Ising model on the triangular lattice, with J₁, J₂, W₁, W₂ and h

The infinite triangular lattice consists of the integer points (x, y), with metric R² = x² + xy + y². Each site has a spin σ = ±1, and H = Σ J σᵢσⱼ + Σ W σᵢσⱼσₖ − Σ h σᵢ, counting each pair once, with couplings labelled by symmetry class. W₁ acts on every image of the equilateral triangle (0,0), (1,0), (0,1) (2 per site). W₂ acts on every image of the triangle (0,0), (1,0), (1,1) (6 per site).

class | R² | example | pairs per site
1 | 1 | (0,0) to (1,0) | 3
2 | 3 | (0,0) to (1,1) | 3

Bound the ground-state energy per site, E₀, for (J₁, J₂, W₁, W₂, h) = (6, −1, −2, 1, 8), (12, 7, −4, −1, 54), (12, 1, −3, −4, 1), (3, 1, 1, 1, 8) and (6, −3, 3, −1, 1).

With spatial averages M = ⟨σ⟩, C = ⟨σᵢσⱼ⟩ and T = ⟨σᵢσⱼσₖ⟩, the energy per site is E = 3J₁C₁ + 3J₂C₂ + 2W₁T₁ + 6W₂T₂ − hM. An inequality that holds in every state of a small cluster can be averaged over all the cluster's symmetry images. That makes it a linear constraint on these moments in any configuration, periodic or not. Below, a, b, c, … are the values on a cluster's sites, in order, and brackets give the classes of their pairs. Each step adds a constraint that the last optimum violates, and minimizes E again. The steps were picked from a wider search, with the final certificate known.

For (6, −1, −2, 1, 8), E = −8M + 18C₁ − 3C₂ − 4T₁ + 6T₂. Term by term, E ≥ −39 at the moments (M, C₁, C₂, T₁, T₂) = (1, −1, 1, 1, −1).
On the pair a (0,0), b (1,0) [in class 1], L₁ = ⟨(1−a)(1−b)⟩ = 1 − 2M + C₁ ≥ 0. It was −2 at the last optimum; now linear programming gives E ≥ −31 at (0, −1, 1, 1, −1).
On the equilateral triangle a (0,0), b (1,0), c (0,1) [all pairs in class 1], ⟨(a+b+c)²⟩ = 3 + 6C₁ ≥ 1, as the sum is odd, so L₂ = 1 + 3C₁ ≥ 0. It was −2; now E ≥ −65/3 at (1/3, −1/3, 1, 1, −1).
On (0,0), (1,0), (0,1) [all pairs in class 1; abc in T₁], L₃ = ⟨(1−a)(1−b)(1−c)⟩ = 1 − 3M + 3C₁ − T₁ ≥ 0. It was −2; now E ≥ −49/3 at (−1/3, −1/3, 1, 1, −1).
On (0,0), (1,0), (1,1) [ac in class 2; abc in T₂], ⟨(1−a)(1−b)(1+c) + (1+a)(1−b)(1−c)⟩ = 2 − 2M − 2C₂ + 2T₂, so L₄ = 1 − M − C₂ + T₂ ≥ 0. It was −2/3; now E ≥ −43/3 at (−1/3, −1/3, 1/3, 1, −1).
On (0,0), (1,0), (1,1) [ab, bc in class 1; ac in 2; abc in T₂], L₅ = ⟨(1+a)(1+b)(1+c)⟩ = 1 + 3M + 2C₁ + C₂ + T₂ ≥ 0. It was −4/3; now E ≥ −37/3 at (−1/3, −1/3, 1, 1, −1/3).
The certificate is E + 37/3 = (7/3)L₂ + (8/3)L₃ + (9/2)L₄ + (3/2)L₅ + (4/3)(1 − T₁), in which no term is negative. From above, a search of periodic cells suggests σ = +1 only where x − y ≡ 0 mod 3 (3-site √3×√3 cell). Per cell 6 of 9 and 0 of 9 pairs are antiparallel, which matches the optimum, so E₀ = −37/3.
Relative to the ordering energy (a uniformly random configuration’s energy minus this one’s), 37/3, the gap went 216%, 151%, 76%, 32%, 16%, 0, and dropping one constraint reopens it to 3.6% (L₂), 43% (L₃), 25% (L₄) or 16% (L₅). For general couplings the multipliers are (3J₁ − 9J₂ − 12W₂ − h)/3 on L₂, (6J₂ + 6W₂ + h)/3 on L₃, (6W₂ − 3J₂)/2 on L₄, (3J₂ + 6W₂)/2 on L₅ and (−6J₂ − 6W₁ − 6W₂ − h)/3 on (1 − T₁). Varying W₁ alone, the proof holds for W₁ ≤ −4/3.

For (12, 7, −4, −1, 54), E = −54M + 36C₁ + 21C₂ − 8T₁ − 6T₂. With L₁ to L₅, E ≥ −53 at (1, 1, −1, 1, 1).
On (2,0), (0,1), (1,2) [all pairs in class 2], (a+b+c)² ≥ 1 gives L₆ = 1 + 3C₂ ≥ 0. It was −2; now E ≥ −39 at (1, 1, −1/3, 1, 1).
On the sites of L₅, L₇ = ⟨(1−a)(1−b)(1−c)⟩ = 1 − 3M + 2C₁ + C₂ − T₂ ≥ 0. It was −4/3; now E ≥ −31 at (1, 1, −1/3, 1, −1/3).
On (0,0), (1,1) [in class 2], L₈ = ⟨(1−a)(1−b)⟩ = 1 − 2M + C₂ ≥ 0. It was −4/3; now E ≥ −23 at (1/3, −1/3, −1/3, −1, −1).
The certificate is E + 23 = 8L₃ + 3L₆ + 6L₇ + 6L₈. Take σ = −1 only where y ≡ 0 mod 3 (3-site cell). Per cell 4 of 9 and 6 of 9 pairs are antiparallel, and the moments are (1/3, 1/9, −1/3, 1/3, −1/9), so E₀ = −23.
Relative to the ordering energy, 23, the gap went 130%, 70%, 35%, 0, and dropping one constraint reopens it to 70% (L₃), 26% (L₆), 52% (L₇) or 35% (L₈). The simpler choice of σ = −1 only where y ≡ 0 mod 2 (2-site cell) has moments (0, −1/3, −1/3, 0, 0), so the certificate's nonzero term is L₈ = 2/3, and it lies 6·(2/3) = 4 above the lower bound.

For (12, 1, −3, −4, 1), E = −M + 36C₁ + 3C₂ − 6T₁ − 24T₂. With L₁ to L₈, E ≥ −128/3 at (−1/3, −1/3, −1/3, 1, 1).
On the rhombus a (0,0), b (1,0), c (0,1), d (1,1), add these lines, whose means follow the arrows:
  −(a + d) → −2M
  2bc + ab + ac + bd + cd → 6C₁
  −(abc + bcd) → −2T₁
  −2(abd + acd) → −4T₂
Over 2⁴ states the least sum is −2, so L₉ = 1 − M + 3C₁ − T₁ − 2T₂ ≥ 0. It was −8/3; now E ≥ −24 at (−5/11, −5/33, −1/3, −1, 1).
On the sites of L₁, L₁₀ = ⟨(1+a)(1+b)⟩ = 1 + 2M + C₁ ≥ 0. It was −2/33; now E ≥ −166/7 at (−3/7, −1/7, −1/3, −1, 1).
On the sites of L₃, L₁₁ = ⟨(1+a)(1+b)(1+c)⟩ = 1 + 3M + 3C₁ + T₁ ≥ 0. It was −12/7; now E ≥ −208/11 at (−1/11, 1/33, −1/3, −9/11, 1).
On the sites of L₉, add:
  a + d → 2M
  2bc − (ab + ac + bd + cd) → −2C₁
  abc + bcd → 2T₁
  −2(abd + acd) → −4T₂
Over 2⁴ states the least sum is −2, so L₁₂ = 1 + M − C₁ + T₁ − 2T₂ ≥ 0. It was −64/33; now E ≥ −232/15 at (−1/3, −1/15, −1/3, 1/5, 7/15).
On the centred triangle a (1,−1), b (−1,0), c (0,0), d (0,1) [ab, ad, bd in class 2; abc, acd, bcd in T₂], ⟨(1−a)(1−b)(1−c)(1−d) + (1+a)(1+b)(1−c)(1+d)⟩ = 2 − 2M + 6C₂ − 6T₂, so L₁₃ = 1 − M + 3C₂ − 3T₂ ≥ 0. It was −16/15; now E ≥ −29/2 at (−1/2, 0, 0, 1/2, 1/2).
The certificate is E + 29/2 = (153/16)L₉ + (3/8)L₁₀ + (21/8)L₁₁ + (15/16)L₁₂ + L₁₃. Take σ = +1 only at (0,0), with periods (2,0), (0,2) (4-site 2×2 cell). Per cell 6 of 12 and 6 of 12 pairs are antiparallel, which matches the optimum, so E₀ = −29/2.
Relative to the ordering energy, 29/2, the gap went 194%, 66%, 64%, 30%, 6.7%, 0, and dropping one constraint reopens it to 176% (L₉), 19% (L₁₁), 10% (L₁₂) or 6.7% (L₁₃). Dropping just L₁₀ costs nothing. For general couplings the multipliers are (6J₁ − 10J₂ − 6W₁ − 18W₂ + h)/16 on L₉, (2J₂ − 6J₁ − 18W₁ − 6W₂ − 5h)/8 on L₁₀, (6J₁ + 2J₂ + 10W₁ + 6W₂ + h)/8 on L₁₁, (6W₁ − 6J₁ − 14J₂ − 30W₂ − h)/16 on L₁₂ and J₂ on L₁₃. Varying h alone, the proof holds for −20 ≤ h ≤ 8/5.

For (3, 1, 1, 1, 8), E = −8M + 9C₁ + 3C₂ + 2T₁ + 6T₂. With L₁ to L₁₃, E ≥ −44/3 at (1/3, −1/3, −1/3, −1, −1).
On the rhombus a (0,0), b (1,0), c (0,1), d (1,1) [ab, ac, bc, bd, cd in 1; ad in 2], ⟨(a+b+c+d−1)²⟩ = 5 − 8M + 10C₁ + 2C₂ ≥ 1, so L₁₄ = 2 − 4M + 5C₁ + C₂ ≥ 0. It was −4/3; now E ≥ −184/15 at (1/3, −1/15, −1/3, −1, −1).
On the sites of L₅, L₁₅ = ⟨(1−a)(1+b)(1−c)⟩ = 1 − M − 2C₁ + C₂ + T₂ ≥ 0. It was −8/15; now E ≥ −12 at (1/5, −1/5, −1/5, −1, −1).
On the sites of L₉, add:
  a + d → 2M
  2bc + ab + ac + bd + cd → 6C₁
  abc + bcd → 2T₁
  2(abd + acd) → 4T₂
Over 2⁴ states the least sum is −2, so L₁₆ = 1 + M + 3C₁ + T₁ + 2T₂ ≥ 0. It was −12/5; now E ≥ −8 at (1/2, 0, 0, −1/2, −1/2).
The certificate is E + 8 = 2L₁ + L₁₄ + 2L₁₅ + 2L₁₆. Take σ = −1 only at (0,0), with periods (2,0), (0,2) (4-site 2×2 cell). Per cell 6 of 12 and 6 of 12 pairs are antiparallel, which matches the optimum, so E₀ = −8.
Relative to the ordering energy, 8, the gap went 83%, 53%, 50%, 0, and dropping one constraint reopens it to 50% (L₁₆). Dropping just L₁, L₁₄ or L₁₅ costs nothing. The simpler choice of σ = −1 only where y ≡ 0 mod 2 (2-site cell) has moments (0, −1/3, −1/3, 0, 0), so the certificate's nonzero terms are L₁ = 2/3 and L₁₅ = 4/3, and it lies 2·(2/3) + 2·(4/3) = 4 above the lower bound.

For (6, −3, 3, −1, 1), E = −M + 18C₁ − 9C₂ + 6T₁ − 6T₂. With L₁ to L₁₆, E ≥ −70/3 at (1/3, −1/3, 1, −1, 1/3).
The certificate is E + 70/3 = 2L₁ + (19/3)L₂ + 3L₁₂ + 9(1 − C₂) + 3(1 + T₁). Take σ = −1 only where x − y ≡ 0 mod 3 (3-site √3×√3 cell). Per cell 6 of 9 and 0 of 9 pairs are antiparallel, which matches the optimum, so E₀ = −70/3.
As M = 1/3 − (1/2)L₁ + (1/6)L₂, any configuration within ε of E₀ has 1/3 − (1/4)ε ≤ M ≤ 1/3 + (1/38)ε.

The searches whose results were kept took 1 s.